Three bosons in a harmonic trap with a barrier, in one dimension

Three bosons (ħ = m = 1) move in the continuum on the whole line, in the potential v(x) = 0.125x² + 3 exp(−x²/0.25). They have the Rydberg-dressed repulsion w(r) = 1/[1 + (r/2)⁶]. E is the lowest level, and E′ the second level.

Bounds, including those on orbital energies, are rounded outwards (lower ones down, upper ones up). Gaps come from the printed numbers.

Cutting the line at ±8 with Neumann conditions can only lower E, and v ≥ 8.000 outside. With one, two or three particles out there, their repulsion dropped and the rest bounded as below, the energy is at least 1.702 + 8.000 = 9.702, 0.749 + 2 × 8.000 = 16.749 or 3 × 8.000 = 24.000. So a lower bound for |x| < 8 holds on the whole line, up to 9.702.

Inside the cuts, orbitals 1 to 5 have energies of at least 0.749, 0.833, 1.689, 1.857, 2.607. Dropping w gives E ≥ 3 × 0.749 = 2.247.

A preliminary trial state gives E ≤ 3.46. Bazley's inequality w ≥ P[P(w + c)⁻¹P]⁻¹P − c holds for any projection P and shift c > 0. If P keeps the orbital products with energy under the cutoff 3.46 + 3c, all others stay at or above 3.46, and a finite matrix gives the bound. Projected singly, the pairs in the orbitals (1,1,1), even or odd under exchange, would trade means for harmonic means:
pair | number | ⟨w⟩ | 1/⟨1/(w + 0.3)⟩ − 0.3
(1,1) even | 3 | 0.563 | 0.316
First order is about 2.247 + 3 × 0.563 ≈ 3.936. The cutoff 4.36 keeps 16 states and gives 3.423. The best trial state's main configurations in the first eight orbitals have these uncertified weights.
orbitals | energy | in that matrix's lowest state | in the best trial state
(1,1,1) | 3 × 0.749 = 2.247 | 0.6889 | 0.6871
(1,2,2) | 0.749 + 2 × 0.833 = 2.415 | 0.2246 | 0.2232
(1,1,3) | 2 × 0.749 + 1.689 = 3.187 | 0.0749 | 0.0722
(1,2,4) | 0.749 + 0.833 + 1.857 = 3.439 | 0.0064 | 0.0095
(2,2,5) | 2 × 0.833 + 2.607 = 4.273 | 0.0023 | 0.0027
(2,3,4) | 0.833 + 1.689 + 1.857 = 4.379 | left out | 0.0019
(1,3,3) | 0.749 + 2 × 1.689 = 4.127 | 0.0009 | 0.0009
all others | – | 0.0020 | 0.0025

Rayleigh–Ritz with walls at ±8 gives upper bounds, and gaps are relative to w's effect, 1.21.
c | cutoff | Neumann states | lower | upper | gap | time
0.3 | 4.36 | 16 | 3.423 | 3.464 | 3.4% | 30 ms
0.7 | 5.56 | 39 | 3.4473 | 3.4551 | 0.64% | 40 ms
1.5 | 7.96 | 110 | 3.4519 | 3.4539 | 0.17% | 50 ms
3 | 12.46 | 440 | 3.45326 | 3.45340 | 0.012% | 0.13 s
5 | 18.46 | 1288 | 3.453344 | 3.453373 | 0.0024% | 0.98 s
So 3.453344 ≤ E ≤ 3.453373. The trial state has ⟨Σw⟩ ≈ 1.07 and largest natural occupations 2.500, 0.475, 0.020, 0.003.

The same method encloses the other states.
state | bound without w (inside the cuts) | main orbitals and weight | lower | upper | minus E
second level | 2.331 | (2,2,2), 69% | 3.579012 | 3.579044 | [0.125639, 0.125700]
third level | 2.415 | (1,1,4), 69% | 4.324155 | 4.324184 | [0.870782, 0.870840]

Other repulsions give:
w | E | E′ − E
0.1/[1 + (r/2)⁶] | [2.39854, 2.39856] | [0.13699, 0.13702]
0.25/[1 + (r/2)⁶] | [2.59368, 2.59370] | [0.14610, 0.14615]
0.5/[1 + (r/2)⁶] | [2.89487, 2.89493] | [0.13765, 0.13778]
1.5/[1 + (r/2)⁶] | [3.96592, 3.96619] | [0.12240, 0.12296]